Closed-form bounds for an open chain of 11 sites in the Hubbard model

The 11 sites have one orbital each, and the 10 bonds are 1–2–…–11. The Hamiltonian is H = −t Σ hᵢⱼ + U Σ nᵢ↑nᵢ↓, where hᵢⱼ = Σσ (c†ᵢσ cⱼσ + h.c.) hops along a bond. Here t = 1 and U = 1, so energies are in units of t.

We bracket E₀, the lowest energy of this finite lattice model with 11 electrons, from the bond graph and its spectrum. Working figures are rounded, while bounds come from interval arithmetic.

Bounds are rounded outwards (lower ones down, upper ones up), and working figures to the nearest. Gaps and percentages come from the printed bounds, and a percentage after “at least” is rounded down.

The graph is bipartite, with the six sites 1, 3, 5, 7, 9 and 11 on one sublattice and five on the other, so by Lieb's theorem the ground state has spin 1/2. Its adjacency matrix A has one zero eigenvalue, and the others are ±x, where y = x² solves y⁵ − 10y⁴ + 36y³ − 56y² + 35y − 6 = 0. So x = 1.9319, 1.7321, 1.4142, 1 and 0.5176. Dropping the repulsion gives E₀ ≥ −2Σx ≥ −13.192.

At half filling the repulsion equals 0.5Σ(nᵢ − 1)². Shared equally among each site's bonds, it leaves 10 dimers, whose lowest states are singlets at w/2 − √(w²/4 + 4), with w the mean of 1/degree over the two ends.

degrees | bonds | w | energy ≥
1 and 2 | 2 | 3/4 | −1.6599
2 and 2 | 8 | 1/2 | −1.7656

These add up to −17.4446, worse than dropping the repulsion. Give each site all of its repulsion and half of each hop. Its d neighbours act as one orbital with hopping √d/2, so that star's lowest energy is 0.25 − √(0.0625 + d). With two of degree 1 and nine of degree 2, E₀ ≥ −2×0.7808 − 9×1.1862 = −12.2374.

Langer and Mattis's bound splits H − 2.75 by spin, into two copies of Tσ + 0.25Σsᵢ(nᵢσ − ½), where Tσ is one spin's hopping and sᵢ = 2nᵢ,−σ − 1 = ±1 is conserved. With s the diagonal matrix of those signs, each is at least −½tr√(A² + 0.0625 − 0.25(As + sA)). Changing sign on one sublattice reverses only the last term, so by concavity it can be dropped:
E₀ ≥ 2.75 − tr√(A² + 0.0625) ≈ 2.75 − 2(1.9480 + 1.7500 + 1.4361 + 1.0308 + 0.5748) − 0.25 = −10.9794, and the certified bound is E₀ ≥ −10.980.

For upper bounds, let the two spins fill the negative levels of −A with opposite staggered potentials ±Δ. At Δ = 0.1, with ω = √(x² + Δ²), each eigenvalue ±x contributes −x²/ω to the hopping energy and Δ/ω to the total staggered moment.

x | eigenvalues | ω | x²/ω | Δ/ω
1.9319 | 2 | 1.934 | 1.930 | 0.052
1.7321 | 2 | 1.735 | 1.729 | 0.058
1.4142 | 2 | 1.418 | 1.410 | 0.071
1.0000 | 2 | 1.005 | 0.995 | 0.100
0.5176 | 2 | 0.527 | 0.508 | 0.190
0.0000 | 1 | 0.100 | 0.000 | 1.000

The hopping energy is −13.144, and the moment per site is m = 0.1765. Each site's double occupancy is (1 − mᵢ²)/4, and uneven moments only lower the total, so this spin-density wave's repulsion is at most 2.75(1 − m²) ≈ 2.664, and E₀ ≤ −10.480. A self-consistent unrestricted determinant reaches −10.498, with |n↑ − n↓| = 0.25 (1, 11), 0.22 (3, 9), 0.21 (5, 7), 0.08 (6), 0.07 (4, 8) and 0.06 (2, 10) on the sites in brackets.

A product of singlets puts the two-electron ground state on 2–3, 4–5, 6–7, 8–9 and 10–11 (0.5 − √4.25 = −1.5616 each), and leaves one electron on site 1. The other five bonds average to zero, so E₀ ≤ −7.807.

With the unrestricted determinant, −10.980 ≤ E₀ ≤ −10.498, a gap of 4.6% of that state's binding energy from separate sites. A Lanczos vector over 213,444 determinants reaches −10.703, so at least 42% of that gap is on the upper side. Redoing the closed-form constructions at other U gives:

U | E₀ ≥ | ≤ spin-density wave | ≤ product of singlets | gap to the best of these
0.5 | −12.015 | −11.829 | −8.827 | 1.6%
2 | −9.273 | −7.922 | −6.180 | 17%
4 | −6.896 | −4.700 | −4.142 | 47%
8 | −4.356 | −2.461 | −2.360 | 77%
16 | −2.401 | −1.245 | −1.231 | 93%